A moment bootstrap for the t–J model on a chain with hexagons and five sites per cell at n = 1/2

Spin-½ electrons move on an infinite one-dimensional lattice with sites A, B, C, D and E in each cell, and the operators c are projected so that no site is doubly occupied. Each cell's bonds, with the far end's cell offset in brackets, are of two types:
  α: A–B, C–D(1)
  β: B–E, C–E, D–E, A–E(1)
Coordination numbers are 2 for A, B, C and D, and 4 for E.

  H = Σ_bonds [−t T_ij + J(S_i·S_j − (1/4) n_i n_j)],

with T_ij = Σ_σ (c†_iσ c_jσ + h.c.), n_i = n_i↑ + n_i↓ and S_i the spin at i. Here t = 1 and J = 2. There are n = 1/2 electrons per site, or 5/2 per cell, and e is the ground-state energy per site. Which families of operators raise the lower bound on e most?

Bounds on e are rounded outwards (lower ones down, upper ones up). Gaps and percentages come from the rounded bounds.

For any operators O_a, the matrix ⟨O_a† O_b⟩ is positive semidefinite. The expectation values (moments) of a ground state averaged over the symmetries of H obey this. So the least energy of all symmetric moments that do, and that have the given density, is a lower bound, which a sum of squares certifies. Sites are named by position, so B1 is site B of cell 1. The equations of motion
  [c↑(A0), H] = −[c↑(B0) + c↑(E1)] − 0.5 [n(B0) + n(E1)] c↑(A0) + ([S(B0) + S(E1)]·σ c(A0))↑ + 0.5 n(A0) [c↑(B0) + c↑(E1)] − (S(A0)·σ [c(B0) + c(E1)])↑,
  [c↑(E1), H] = −[c↑(A0) + c↑(B1) + c↑(C1) + c↑(D1)] − 0.5 [n(A0) + n(B1) + n(C1) + n(D1)] c↑(E1) + ([S(A0) + S(B1) + S(C1) + S(D1)]·σ c(E1))↑ + 0.5 n(E1) [c↑(A0) + c↑(B1) + c↑(C1) + c↑(D1)] − (S(E1)·σ [c(A0) + c(B1) + c(C1) + c(D1)])↑
suggest which O to try, with σ the Pauli matrices.

Positive density matrices on single bonds, kept throughout, give e ≥ −1.2508. At that optimum the amplitudes g = ⟨c†_i↑ c_j↑⟩ around site E have Σg² = 4 × 0.195² ≈ 0.152, within Pauli's limit ⟨n↑⟩(1 − ⟨n↑⟩) = 0.363 × 0.637 ≈ 0.231. Operators are taken from windows: those of radius 0 to 5, counted in bonds, around the sites A0 E1 hold 2, 6, 10, 13, 17 and 20 sites. Taking as O every c_i and c†_i in the largest window gives −1.2464. That optimum has Σg² = 4 × 0.1744² ≈ 0.122. The site is empty, spin up or spin down with probabilities 0.275, 0.3625 and 0.3625, and Cauchy–Schwarz limits Σg² to 0.275 × 0.3625 ≈ 0.100, so no state has these moments.

Upper bounds come from trial states. Uncorrelated sites, filled at random, have energy −0.15. A Fermi sea with one fixed spin direction on each site in a doubled cell (a net spin of 0.15 per site, densities that differ by up to 0.68 on equivalent sites) gives e ≤ −0.7245. Matrix-product states of bond dimension 16, 40 and 100 give e ≤ −0.9549, −0.9641 and −0.9662. Large domains of trial states with densities 2/5 and 3/5 give e ≤ −0.9735. A gap is the distance from a lower bound to −0.9735, relative to the energy −0.15 + 0.9735 = 0.8235 gained over the uncorrelated sites.

Each round now tries every remaining family and keeps the best. One-site operators fill the window of radius 3, and the others that of radius 2, which has 10 bonds. Here a pair i, j is a bond; a triple i, j, k is any three connected sites; l is two bonds from i; ñ_i = n_i − 2/3. Adjoints and all spin components are included. The 5-site ρ is the density matrix of the sites A0 B0 C0 E0 D1. A ground state also has ⟨[H, O]⟩ = 0, which is tried for number-conserving O of low degree whose equation needs no new moments. Trials above a size limit were skipped. Each entry is the rise of the rounded lower bound, in percent of the distance 0.2729 from −1.2464 to the upper bound, and 0 stands for anything under 0.05.
family | new moments at first | round 1 | round 2 | round 3 | round 4 | round 5 | round 6
{n_i, S_i, c†_i c_j} | 142 | 5.9 | 3.2 | 0.9 | 0.1 | 0 | not tried
c_i c_j | 32 | 0 | 0 | 0 | 0 | 0 | 0
ñ_i c_j | 119 | 3.5 | 8.5 | 4.1 | 2.0 | kept | kept
S_i c_j | 165 | 61.1 | kept | kept | kept | kept | kept
c†_i c_j c_k | 963 | 3.4 | 11.2 | not tried | not tried | not tried | not tried
c†_i c_l | 106 | 0 | 0 | 0 | 0 | 0 | not tried
ñ_i c_l | 188 | 0 | 0.1 | 0.4 | 0.3 | 0.5 | kept
S_i c_l | 277 | 0 | 8.1 | 8.1 | kept | kept | kept
5-site ρ | 300 | 47.3 | 13.6 | kept | kept | kept | kept
⟨[H, O]⟩ = 0 | 0 | no equations | no equations | no equations | 0 | 0.2 | 0.2
Once S_i c_j is in, the gain from S_i c_l grows from 0% to 8.1%. Once S_i c_j is in, the gain from c†_i c_j c_k grows from 3.4% to 11.2%. Most of what 5-site ρ offered in round 1 is also supplied by S_i c_j.

In the ladder each row adds to those above it. The last columns are some uncertified means at one optimum. Sums and limits use their unrounded values.
added | moments | largest matrix | seconds for this solve alone | lower bound | gap | T_ij on α | S_i·S_j on α | T_ij on β | S_i·S_j on β | n_i n_j on β | Σg² | its Cauchy–Schwarz limit
bonds only | 8 | 2 | <0.1 | −1.2508 | 34% | 0.220 | −0.250 | 0.781 | −0.127 | 0.170 | 0.152 | 0.099
c_i | 38 | 20 | <0.1 | −1.2464 | 33% | 0.095 | −0.297 | 0.698 | −0.156 | 0.208 | 0.122 | 0.100
S_i c_j | 203 | 40 | 0.1 | −1.0797 | 13% | 0.434 | −0.144 | 0.449 | −0.162 | 0.310 | 0.051 | 0.110
5-site ρ | 476 | 40 | 0.7 | −1.0425 | 8.4% | 0.675 | −0.053 | 0.393 | −0.167 | 0.321 | 0.039 | 0.103
S_i c_l | 886 | 68 | 2 | −1.0204 | 5.7% | 0.593 | −0.062 | 0.426 | −0.152 | 0.307 | 0.045 | 0.106
ñ_i c_j | 1133 | 88 | 2 | −1.0150 | 5.0% | 0.561 | −0.072 | 0.439 | −0.146 | 0.299 | 0.048 | 0.106
ñ_i c_l | 1579 | 116 | 5 | −1.0136 | 4.9% | 0.545 | −0.076 | 0.443 | −0.145 | 0.296 | 0.049 | 0.107
⟨[H, O]⟩ = 0 | 1579 | 116 | 5 | −1.0130 | 4.8% | 0.551 | −0.079 | 0.439 | −0.143 | 0.296 | 0.048 | 0.108

From the bound −1.0130 after round 6, leaving out S_i c_j costs 0.0699; c_i costs 0.0598; S_i c_l costs 0.0155; 5-site ρ costs 0.0098; ñ_i c_j costs 0.0064; ñ_i c_l costs 0.0015; ⟨[H, O]⟩ = 0 costs 0.0006.

The gap 0.0395 of the best bound splits among the terms of H by the difference of their uncertified means:
term | coefficient per site | mean in the bound | in the best trial state | part of the gap
T_ij on α bonds | −0.4 | 0.55075 | 0.57403 | −0.0093
S_i·S_j on α bonds | 0.8 | −0.07889 | −0.05151 | 0.0219
n_i n_j on α bonds | −0.2 | 0.15312 | 0.12640 | 0.0053
T_ij on β bonds | −0.8 | 0.43931 | 0.42553 | 0.0110
S_i·S_j on β bonds | 1.6 | −0.14323 | −0.13738 | 0.0094
n_i n_j on β bonds | −0.4 | 0.29579 | 0.29316 | 0.0011
These approximate parts add up to 0.0394.

Result: −1.0130 ≤ e ≤ −0.9735, a gap of 4.8%. The best single-domain mean-field energy found, −0.7245, is too high by 0.2490 to 0.2885.